Umbrella motion of the sulfonium ion

Let x measure the pyramidal distortion at S in the sulfonium ion (SMILES [SH3+]), as mass-weighted distance from planarity along a relaxed path, in units of 1.2 √u Å. In cm⁻¹, on the whole line,

H = −11.7 d²/dx² + V, V = −19030x² + 8190x⁴.

V was fitted to CCSD(T)/def2-TZVPP energies for |x| ≤ 1.3 (rms error 400 cm⁻¹); the rounded numbers define H. Bound the lowest even and odd levels, E₀ and E₁, and their difference δ. All claims are about this model, not about experiment.

Bounds, including derived ones and any figure marked "at most", are rounded outwards (lower ones down, upper ones up). Ratios and the percentage come from the printed numbers.

V has minima of −11054.4 at x = ±1.078, with harmonic quantum 1335. A tangent to V as a function of x² is an oscillator that lies under it:

V ≈ −11056.8 + 2.0858x² + 8190(x² − 1.16191)².

Dropping the last term gives E₀ ≥ −11052, from −11056.8 + √(11.7·2.0858). That falls short of the best upper bound below by 99.6% of the zero-point energy, 662.2. The tangent at x² = 1.163 gives E₁ ≥ −11032, from −11077.5 + 3√(11.7·19.94).

Bazley and Fox keep part of what was dropped: R² ≥ RPR for any projector P. For that take

V = −26535.6 + 10454x² + 8190(x² − 1.8)².

Its oscillator has states |n⟩ at −26535.6 + 349.731(2n + 1), and R = x² − 1.8 has ⟨n|R|n⟩ = 0.01673(2n + 1) − 1.8 and ⟨n + 2|R|n⟩ = 0.01673√((n + 1)(n + 2)). The rest of V is 8190R². With P on the first N states of a given parity, only finitely many levels move. For N = 1, R|0⟩ = −1.783|0⟩ + 0.02366|2⟩, so the even block is

[−141.2, −345.5; −345.5, −24782.4],

with lowest eigenvalue at least −24788; the first unmoved even level is −23390. The smaller of the two bounds E₀, and is still below the tangent bound. Upper ends in the table are Ritz values in the same N + 1 states.

The width, and δ, are taken from the bounds on E₀ and E₁ before rounding.

N | E₀ | width of E₀ | δ | time
1 | [−24788, −1103] | 24000 | ≤ 24000 | 9 ms
8 | [−15062, −9243] | 5800 | ≤ 5600 | 20 ms
16 | [−10392.201, −10392.172] | 0.028 | ≤ 0.027 | 30 ms
24 | [−10392.17674, −10392.17673] | 2.2×10⁻⁷ | ≤ 2.0×10⁻⁷ | 40 ms
32 | [−10392.17674, −10392.17673] | 5.3×10⁻¹³ | ≤ 4.7×10⁻¹³ | 60 ms
40 | [−10392.17674, −10392.17673] | 6.7×10⁻¹⁹ | [1.5645×10⁻¹⁵, 1.5662×10⁻¹⁵] | 70 ms
48 | [−10392.17674, −10392.17673] | 3.0×10⁻²³ | [1.56542×10⁻¹⁵, 1.56543×10⁻¹⁵] | 80 ms

The two brackets separate at N = 40. At N = 16 the lower bound on E₀ is off by at most 0.025 and the upper one by at most 0.0048. The last row also gives E₂ in [−9089.0027, −9089.0026] and E₃ in [−9089.0027, −9089.0026]. Since E₀ < V(0) = 0, the ground state of the sulfonium ion dips at planarity; the higher eigenvalues of the last row's matrices show that exactly 20 levels lie below the barrier. The splitting is 4.6930×10⁻⁵ to 4.6931×10⁻⁵ Hz. The semiclassical estimate 1335·exp(−40.180)/√(eπ) = 1.62×10⁻¹⁵, with the barrier integral at the harmonic level, is 1.03 times δ.

With the same V and other masses, and R chosen afresh for each:

change | kinetic coefficient | N | E₀ | δ | lower end/1.56542×10⁻¹⁵
D for H throughout | 6.31 | 63 | [−10567.1, −10567.0] | [1.5534×10⁻²², 1.5535×10⁻²²] | 9.92×10⁻⁸
T for H throughout | 4.51 | 84 | [−10642.1, −10642.0] | [2.3958×10⁻²⁷, 2.3959×10⁻²⁷] | 1.53×10⁻¹²

Gaps and ratios use the printed bounds unless stated. Intermediate decimals and uncertified values are each rounded from full precision. The final bounds are the row N = 48, and the worked block is the row N = 1.